The Neumann gap of a polyomino of 19 squares

· · · A · · · ·
· · · B · · · ·
· · · C · · · ·
· · · D E · F ·
· G · H I J K L
M N O P · Q R ·
· · · S · · · ·

With ∂ψ/∂n = 0 on the boundary of these 19 unit squares, the continuum −∇² has λ₁ = 0. Bound λ₂. Refine the bounds with high-order elements.

Bounds are rounded outwards (lower ones down, upper ones up). Widths come from the printed bounds.

Let m be the mean of ψ on a square. Over adjacent pairs, Σ(m − m′)² ≤ ∫|∇ψ|², and the variance within the squares is at most ∫|∇ψ|²/π². Adding the variances between and within them gives 1/λ₂ ≤ 1/a + 1/π², where a is the gap of the squares' graph Laplacian.

Dropping EI and QR leaves a tree. Join every pair of squares by its path. By Cauchy–Schwarz, 19/a is at most the largest total length of the paths through one link.

link | smaller side | sizes | each side's summed distances to it | total length
HI | FIJKLQR | 7, 12 | 14, 28 | 7×12 + 12×14 + 7×28 = 448
IJ | FJKLQR | 6, 13 | 8, 40 | 6×13 + 13×8 + 6×40 = 422
HP | GMNOPS | 6, 13 | 10, 33 | 6×13 + 13×10 + 6×33 = 406
DH | ABCDE | 5, 14 | 7, 37 | 5×14 + 14×7 + 5×37 = 353
OP | GMNO | 4, 15 | 5, 47 | 4×15 + 15×5 + 4×47 = 323
JK | FKLR | 4, 15 | 3, 54 | 4×15 + 15×3 + 4×54 = 321
NO | GMN | 3, 16 | 2, 62 | 3×16 + 16×2 + 3×62 = 266
CD | ABC | 3, 16 | 3, 52 | 3×16 + 16×3 + 3×52 = 252
BC | AB | 2, 17 | 1, 68 | 2×17 + 17×1 + 2×68 = 187
AB | A | 1, 18 | 0, 85 | 18 + 85 = 103
GN | G | 1, 18 | 0, 79 | 18 + 79 = 97
MN | M | 1, 18 | 0, 79 | 18 + 79 = 97
FK | F | 1, 18 | 0, 71 | 18 + 71 = 89
KL | L | 1, 18 | 0, 71 | 18 + 71 = 89
KR | R | 1, 18 | 0, 71 | 18 + 71 = 89
JQ | Q | 1, 18 | 0, 60 | 18 + 60 = 78
DE | E | 1, 18 | 0, 57 | 18 + 57 = 75
PS | S | 1, 18 | 0, 55 | 18 + 55 = 73

So a ≥ 19/448 and λ₂ ≥ 0.0422. The full Laplacian has the diagonal (1, 2, 2, 3, 2, 1, 1, 3, 3, 3, 4, 1, 1, 3, 2, 3, 2, 2, 1). With 0.0787 taken off it, the pivots are 0.921, 0.836, 0.725, 1.54, 1.27, 0.921, 0.921, 1.94, 0.962, 1.88, 2.30, 0.487, 0.921, 0.750, 0.589, −0.417, 2.07, 0.992, 0.0032. Only P's is negative, so a > 0.0787 and λ₂ ≥ 0.0780. From above, try a bilinear ψ with these corner values:

  ·   ·   ·  −5  −5   ·   ·   ·   ·
  ·   ·   ·  −5  −5   ·   ·   ·   ·
  ·   ·   ·  −4  −4   ·   ·   ·   ·
  ·   ·   ·  −3  −3  −3 −13 −13   ·
  ·  19  20   0  −1  −5 −12 −13 −14
 21  20  17   8   2  −8 −11 −13 −14
 21  20  16  10   9 −11 −11 −12   ·
  ·   ·   ·  10  10   ·   ·   ·   ·

Summed from A to S, ∫|∇ψ|² = (0 + 6 + 6 + 40 + 40 + 4 + 28 + 280 + 330 + 172 + 16 + 6 + 6 + 76 + 348 + 220 + 36 + 16 + 4)/6 = 817/3, ∫ψ² = (900 + 732 + 444 + 130 + 340 + 5854 + 13006 + 316 + 480 + 2998 + 5410 + 6564 + 15132 + 12028 + 6024 + 1996 + 3798 + 4978 + 3424)/36 = 42277/18 and ∫ψ = −1/2. Without its mean, ψ gives λ₂ ≤ 0.116. On triangles of diameter h, Crouzeix–Raviart elements with Liu's correction, and conforming linear ones, give these lower and upper bounds:

h | edges | lower | upper | width/upper | time
1 | 132 | 0.088 | 0.120 | 27% | 10 ms
1/2 | 492 | 0.096 | 0.110 | 13% | 20 ms
1/4 | 1896 | 0.1001 | 0.1052 | 4.8% | 50 ms
1/8 | 7440 | 0.1016 | 0.1037 | 2.0% | 0.3 s (also bounding λ₃ to λ₆)

The finest mesh also proves λ₃ ≥ ρ = 0.146. For a normalized trial state u of energy Λ < ρ and a field σ with div σ = −Λu and σ·n = 0 on the walls, let η² = ∫|σ − ∇u|². Lehmann–Goerisch gives 1/λ₂ ≤ 1/Λ + ρη²/(Λ²(ρ − Λ)).

degree | triangles | η² | lower | upper Λ | width/upper | time
2 | 76 | 0.0042 | 0.092 | 0.106 | 13% | 20 ms
3 | 340, graded | 5.0×10⁻⁵ | 0.10247 | 0.102643 | 0.17% | 60 ms
4 | 604, graded | 1.4×10⁻⁶ | 0.1026027 | 0.1026075 | 0.0047% | 0.2 s